Ising model on the breathing square lattice, with J₁, J₂, J₃ and J₅

The infinite breathing square lattice has sites (0,0), (3,0), (0,3), (3,3), repeated with periods (7,0) and (0,7), with metric R² = x² + y². Each site has a spin σ = ±1, and H = Σ J σᵢσⱼ, counting each pair once, with couplings labelled by symmetry class.

class | R² | example | pairs per site
1 | 9 | (0,0) to (3,0) | 1
2 | 16 | (−4,0) to (0,0) | 1
3 | 18 | (0,0) to (3,3) | 1/2
5 | 32 | (−4,−4) to (0,0) | 1/2

Bound the ground-state energy per site, E₀, for (J₁, J₂, J₃, J₅) = (−6, 1, 5, 3), (5, −1, 1, 2) and (4, −3, 2, 1).

With spatial averages C = ⟨σᵢσⱼ⟩, the energy per site is E = J₁C₁ + J₂C₂ + (1/2)J₃C₃ + (1/2)J₅C₅. An inequality that holds in every state of a small cluster can be averaged over all the cluster's symmetry images. That makes it a linear constraint on these moments in any configuration, periodic or not. Below, a, b, c, … are the values on a cluster's sites, in order, and brackets give the classes of their pairs. Each step adds a constraint that the last optimum violates, and minimizes E again. The steps were picked from a wider search, with the final certificate known.

For (−6, 1, 5, 3), E = −6C₁ + C₂ + (5/2)C₃ + (3/2)C₅. Term by term, E ≥ −11 at the moments (C₁, C₂, C₃, C₅) = (1, −1, −1, −1).
On the right triangle a (0,0), b (3,0), c (0,3) [ab, ac in class 1; bc in 3], ⟨(b+c−a)²⟩ = 3 − 4C₁ + 2C₃ ≥ 1, as the sum is odd, so L₁ = 1 − 2C₁ + C₃ ≥ 0. It was −2 at the last optimum; now linear programming gives E ≥ −6 at (1, −1, 1, −1).
On the right triangle a (0,−4), b (−4,0), c (0,0) [ac, bc in 2; ab in 5], (a+b+c)² ≥ 1 gives L₂ = 1 + 2C₂ + C₅ ≥ 0. It was −2; now E ≥ −5 at (1, 0, 1, −1).
The certificate is E + 5 = (5/2)L₁ + (1/2)L₂ + (1 − C₁) + (1 + C₅), in which no term is negative. From above, a search of periodic cells suggests σ = −1 only where y ≡ 0, 3 mod 14 (8-site cell). Per cell 0 of 8, 4 of 8, 0 of 4 and 4 of 4 pairs are antiparallel, which matches the optimum, so E₀ = −5.
Relative to the ordering energy (a uniformly random configuration’s energy minus this one’s), 5, the gap went 120%, 20%, 0, and dropping one constraint reopens it to 100% (L₁) or 20% (L₂). For general couplings the multipliers are J₃/2 on L₁, J₂/2 on L₂, −J₁ − J₃ on (1 − C₁) and (J₅ − J₂)/2 on (1 + C₅). Varying J₂ alone, the proof holds for 0 ≤ J₂ ≤ 3. Above 3 the structure is beaten by σ = −1 only where x + y ≡ 0, 3, 6 mod 14 (8-site cell), with moments (1, −1, 1, 1).

For (5, −1, 1, 2), E = 5C₁ − C₂ + (1/2)C₃ + C₅. With L₁ and L₂, E ≥ −15/2 at (−1, 1, −1, −1).
On the sites of L₂, (a+b−c)² ≥ 1 gives L₃ = 1 − 2C₂ + C₅ ≥ 0. It was −2; now E ≥ −13/2 at (−1, 0, −1, −1).
On the sites of L₁, (a+b+c)² ≥ 1 gives L₄ = 1 + 2C₁ + C₃ ≥ 0. It was −2; now E ≥ −11/2 at (−1, 0, 1, −1).
The certificate is E + 11/2 = (1/2)L₃ + (1/2)L₄ + 4(1 + C₁) + (1/2)(1 + C₅). Take σ = −1 only where 2x + y ≡ 0, 9, 10, 13 mod 14 (8-site cell). Per cell 8 of 8, 4 of 8, 0 of 4 and 4 of 4 pairs are antiparallel, which matches the optimum, so E₀ = −11/2.
Relative to the ordering energy, 11/2, the gap went 36%, 18%, 0, and dropping one constraint reopens it to 18% (L₃) or 18% (L₄). As C₂ = −(1/2)L₃ + (1/2)(1 + C₅), any configuration within ε of E₀ has −ε ≤ C₂ ≤ ε.

For (4, −3, 2, 1), E = 4C₁ − 3C₂ + C₃ + (1/2)C₅. With L₁ to L₄, E ≥ −11/2 at (−1, 1, 1, 1).
The certificate is E + 11/2 = (1/2)L₃ + L₄ + 2(1 + C₁) + 2(1 − C₂). Take σ = −1 only where x + y ≡ 0 mod 2 (8-site cell). Per cell 8 of 8, 0 of 8, 0 of 4 and 0 of 4 pairs are antiparallel, which matches the optimum, so E₀ = −11/2.
Relative to the ordering energy, 11/2, dropping one constraint reopens the gap to 18% (L₃) or 36% (L₄). The simpler choice of σ = −1 only where x + y ≡ 3 mod 7 (4-site cell) has moments (−1, −1, 1, 1), so the certificate's nonzero terms are L₃ = 4 and 1 − C₂ = 2, and it lies (1/2)·4 + 2·2 = 6 above the lower bound.

The searches whose results were kept took 0.4 s.